Two-dimensional H₂⁺ at a bond length of 1 in an elliptical cavity: finding a lower bound with a short, complete proof

An electron moves in the xz plane around two fixed nuclei on the z axis: A, of charge 1, at z = −0.5, and B, of charge 1, at z = 0.5. Its distances are a from A and b from B. A hard wall confines it to a + b ≤ 5. E is the ground-state energy. In atomic units, without the constant Coulomb energy between A and B,
  H = −∇²/2 + V, with V = −1/a − 1/b.
A large variational calculation gives E ≈ −3.54227 (computed). The task is to prove a lower bound without a basis set.

Use the elliptic coordinates λ = a + b and μ = a − b, and let p = λ² − μ², so that 1 ≤ λ ≤ 5, −1 ≤ μ ≤ 1 and V = −4λ/p. The lowest state is unique and has no nodes, so it is a function of λ and μ that is even in μ. With Δ = ∇²,
  |∇λ|² = 4(λ² − 1)/p, |∇μ|² = 4(1 − μ²)/p, ∇λ·∇μ = 0, Δλ = 4λ/p, Δμ = −4μ/p.

The local energy of φ = exp(−S) is
  W = Hφ/φ = V + ΔS/2 − |∇S|²/2.
For any state ψ of this form, integration by parts gives ⟨ψ|H − W|ψ⟩ = ∫|∇ψ − ψ∇φ/φ|²/2 ≥ 0, so E ≥ inf W (Barta's inequality). Here S must be finite inside the region. It may have cusps, but no kink across a line, which would add a delta function to W. To be checked by hand, the proof must be short, so allow at most 30 terms in the numerator of W minus a constant, as one fraction in λ and μ. Limits are for ε → 0⁺. Proved bounds are rounded outwards.

A beam search adds simple terms to S one at a time, within that limit, with constants sized from the variational calculation. At each step it keeps up to three forms of S, judged by their gap to the computed E and the length of the numerator, and in all it tries about 140. The steps below retrace the winning form, and show in hindsight that all but the last fall short of the final bound. Each new term is compared with others that are picked afterwards, from those that do clearly worse, or from the best few of those that are too long for the search.

Start with S = αλ + β ln(5 − λ), for which
  W = 2(α − 2)λ/p − 2βλ/(p(5 − λ)) − 2β(λ² − 1)/(p(5 − λ)²) − 2(α − β/(5 − λ))²(λ² − 1)/p.
A search over simple configurations finds a few that bound inf W from above.
  At λ = 1, μ = 1 − ε (at B), εW tends to C₁ = α − β/4 − 2, which must not be negative.
  At λ = 4.8, μ = 1 (on the axis, 1.9 from B), W is W₁ = −2α² + 20αβ − 50β² + 240α/551 − 28750β/551 − 480/551.
So inf W ≤ W₁ + 200C₁/19 = −2α² + 20αβ − 50β² + 6040α/551 − 30200β/551 − 12080/551, which is concave. Whatever the coefficients, that is at most −6.9.

Some candidates for a term γf, with all the coefficients optimized (computed):
  f | terms in the numerator | best γ | inf W
  λ² | 10 | no gain (meaning under about 1% of what is left to gain)
  μ² | 11 | −0.41 | −3.8
  ln(1 + μ²) | 18 | −0.68 | −4.1
  ln(3 + λ + μ) + ln(3 + λ − μ) | 24 | 7.9 | −5.1
  1/λ² | 14 | no gain
  μ²/(1 + μ²) | 28 | −0.99 | −5.0
The winning form has f = μ², for which Δf = 8(1 − 2μ²)/p, so that S = αλ + β ln(5 − λ) + γμ² and
  W = 4γ(1 − μ²)/p + 2(α − 2)λ/p − 4γμ²/p − 8γ²μ²(1 − μ²)/p − 2βλ/(p(5 − λ)) − 2β(λ² − 1)/(p(5 − λ)²) − 2(α − β/(5 − λ))²(λ² − 1)/p.
A search over simple configurations finds a few that bound inf W from above.
  At λ = 1.2, μ = 0.75 (0.23 from B), W is W₁ = −352α²/351 + 3520αβ/6669 − 8800β²/126711 − 175γ²/78 + 320α/117 − 100000β/126711 − 200γ/351 − 640/117.
  At λ = 1, μ = 0.75 (between A and B, 0.13 from B), W is W₂ = −9γ²/2 + 32α/7 − 8β/7 − 8γ/7 − 64/7.
  At λ = 1.4, μ = 1 (on the axis, 0.20 from B), W is W₃ = −2α² + 10αβ/9 − 25β²/162 + 35α/12 − 625β/648 − 25γ/6 − 35/6.
  At λ = 4.4, μ = 1 (on the axis, 1.7 from B), W is W₄ = −2α² + 20αβ/3 − 50β²/9 + 220α/459 − 8750β/1377 − 100γ/459 − 440/459.
So inf W ≤ 19W₁/30 + W₂/10 + 7W₃/30 + W₄/30 = −6152α²/5265 + 859αβ/1053 − 63665β²/240084 − 2189γ²/1170 + 14464783α/5012280 − 22241749β/21162960 − 3645541γ/2506140 − 14464783/2506140, which is concave. Whatever the coefficients, that is at most −3.7.

Some candidates for a term δf, with all the coefficients optimized (computed):
  f | terms in the numerator | best δ | inf W
  ln(1 + λ + μ) + ln(1 + λ − μ) | 31 | −0.069 | −3.726
  λμ² | 15 | no gain
  μ⁴ | 17 | 0.044 | −3.602
  μ²/(1 + λ) | 20 | 0.20 | −3.747
  λ³ | 15 | no gain
The winning form has f = μ⁴, for which Δf = 16(3μ² − 4μ⁴)/p, so that S = αλ + β ln(5 − λ) + γμ² + δμ⁴ and
  W = 4γ(1 − μ²)/p + 2(α − 2)λ/p + 24δμ²(1 − μ²)/p − 4γμ²/p − 8δμ⁴/p − 2βλ/(p(5 − λ)) − 2β(λ² − 1)/(p(5 − λ)²) − 2(α − β/(5 − λ))²(λ² − 1)/p − 2(1 − μ²)(2γμ + 4δμ³)²/p.
A search over simple configurations finds a few that bound inf W from above.
  At λ = 1 + ε, μ = 1 (at B), εW tends to C₁ = α − β/4 − 2γ − 4δ − 2, which must not be negative.
  At λ = 1.2, μ = 2/3 (0.27 from B), W is W₁ = −99α²/112 + 495αβ/1064 − 2475β²/40432 − 125γ²/63 − 2000γδ/567 − 8000δ²/5103 + 135α/56 − 28125β/40432 + 25γ/56 + 275δ/63 − 135/28.
  At λ = 4.4, μ = 2/3 (1.9 from B), W is W₂ = −4131α²/2128 + 6885αβ/1064 − 11475β²/2128 − 125γ²/1197 − 2000γδ/10773 − 8000δ²/96957 + 495α/1064 − 1875β/304 + 25γ/1064 + 275δ/1197 − 495/532.
  At λ = 1.2, μ = 0.5 (0.35 from B), W is W₃ = −88α²/119 + 880αβ/2261 − 2200β²/42959 − 150γ²/119 − 150γδ/119 − 75δ²/238 + 240α/119 − 25000β/42959 + 200γ/119 + 400δ/119 − 480/119.
  At λ = 1.4, μ = 1 (on the axis, 0.20 from B), W is W₄ = −2α² + 10αβ/9 − 25β²/162 + 35α/12 − 625β/648 − 25γ/6 − 25δ/3 − 35/6.
So inf W ≤ 2W₁/5 + W₂/30 + W₃/3 + 7W₄/30 + 4C₁/9 = −245587α²/217056 + 772397αβ/976752 − 4523915β²/17581536 − 148625γ²/122094 − 1009450γδ/549423 − 7267625δ²/9889614 + 100463α/36176 − 17827379β/17581536 − 365153γ/325584 − 51773δ/61047 − 100463/18088, which is concave. Whatever the coefficients, that is at most −3.587.

Some candidates for a term ηf, with all the coefficients optimized (computed):
  f | terms in the numerator | best η | inf W
  ln(λ) | 19 | −0.061 | −3.569
  ln(1 + λ) | 22 | −0.23 | −3.565
  λ/(2 + λ) | 37 | −0.38 | −3.565
The winning form has f = ln(1 + λ), for which Δf = (4λ/(1 + λ) − 4(λ² − 1)/(1 + λ)²)/p, so that S = αλ + β ln(5 − λ) + γμ² + δμ⁴ + η ln(1 + λ) and
  W = 4γ(1 − μ²)/p + 2(α − 2)λ/p + 24δμ²(1 − μ²)/p − 4γμ²/p − 8δμ⁴/p + 2ηλ/(p(1 + λ)) − 2η(λ² − 1)/(p(1 + λ)²) − 2βλ/(p(5 − λ)) − 2β(λ² − 1)/(p(5 − λ)²) − 2(α + η/(1 + λ) − β/(5 − λ))²(λ² − 1)/p − 2(1 − μ²)(2γμ + 4δμ³)²/p.

Some candidates for a term ζf, with all the coefficients optimized (computed):
  f | terms in the numerator | best ζ | inf W
  λ³ | 26 | no gain
  ln(0.5 + μ²) | 34 | −0.024 | −3.5496
  μ⁶ | 30 | −0.0086 | −3.5460
  1/λ² | 28 | no gain
The winning form has f = μ⁶, for which Δf = 24(5μ⁴ − 6μ⁶)/p, so that S = αλ + β ln(5 − λ) + γμ² + δμ⁴ + η ln(1 + λ) + ζμ⁶.
The optimum has α ≈ 1.33, β ≈ −0.00426, γ ≈ −0.490, δ ≈ 0.0603, η ≈ −0.233 and ζ ≈ −0.00862. To leave room to round the coefficients, aim for E ≥ −3.5464. No short proof of that is found, nor of E ≥ −3.547, so settle for E ≥ −3.55.

Round the coefficients to fractions one at a time, optimizing the rest again. Repeat with larger denominators, and keep the shortest proof found. With S = 1.327λ − 0.489μ² + 0.059μ⁴ − 0.232 ln(1 + λ) − 0.008μ⁶,
  p(V + 3.55) = 3.55λ² − 4λ − 3.55μ²
  pΔS/2 = 2.654λ − 0.464λ/(1 + λ) + 0.464(λ² − 1)/(1 + λ)² − 1.956 + 5.328μ² − 2.368μ⁴ + 0.576μ⁶
  p|∇S|²/2 = 2(1.327 − 0.232/(1 + λ))²(λ² − 1) + 2(1 − μ²)(−0.978μ + 0.236μ³ − 0.048μ⁵)²
The variables separate, as p(W + 3.55) = F + G with
  F = −1.346λ + 3.55λ² − 0.464λ/(1 + λ) + 0.464(λ² − 1)/(1 + λ)² − 2(1.327 − 0.232/(1 + λ))²(λ² − 1)
  G = −1.956 + 1.778μ² − 2.368μ⁴ + 0.576μ⁶ − 2(1 − μ²)(−0.978μ + 0.236μ³ − 0.048μ⁵)²
Numerically, F is lowest near λ = 1.00, at 1.9720, and G near μ = 0.97, at −1.9706. As p > 0, it is enough to prove F ≥ 1.971 and G ≥ −1.971.
Clearing the denominators of F,
  N = 500000(1 + λ)(F − 1.971) = −18475 + 48605λ − 43201λ² + 14071λ³
Put λ = 1 + 4v, with 0 ≤ v ≤ 1. Then
  N = 1000 + 17664v − 15808v² + 900544v³
Rounding each coefficient down gives N ≥ 1000Q, where
  Q = 1 + 10v − 20v² + 900v³ = 10v(1 − v)² + 1 + 890v³
Clearing the denominators of G,
  M = 125000(1.971 + G) = 1875 − 16871μ² + 58525μ⁴ − 80800μ⁶ + 43060μ⁸ − 6240μ¹⁰ + 576μ¹²
Using the symmetry, put μ = 1 − v, with 0 ≤ v ≤ 1. Then
  M = 125 − 4550v + 85175v² − 407380v³ + 835445v⁴ − 810272v⁵ + 346704v⁶ − 51872v⁷ + 47380v⁸ − 64320v⁹ + 31776v¹⁰ − 6912v¹¹ + 576v¹²
    = 20000v²(1 + v³)(1 − 3v + 2v²)² + 2000v⁴(1 − v)(2 − 3v²)² + 123(1 − 18v + 32v²)²(1 − v)² + 200v⁷(1 − v²)(22 + 15v² + 5v⁴) + 2v(1 − v)⁶(60 + 4595v + 3765v² + 10035v³ + 340v⁴ + 594v⁵ + 51v⁶) + 2 + 4v + 2v² + 2v³ + 37v⁴ + 118v⁵ + 64v⁶ + 24v⁷ + 712v⁸ + 6v¹⁰ + 6v¹¹ + 898v¹³
In the final forms, every term is a product of squares and of factors that are nonnegative in the allowed ranges, so W ≥ −3.55 everywhere, and E ≥ −3.55.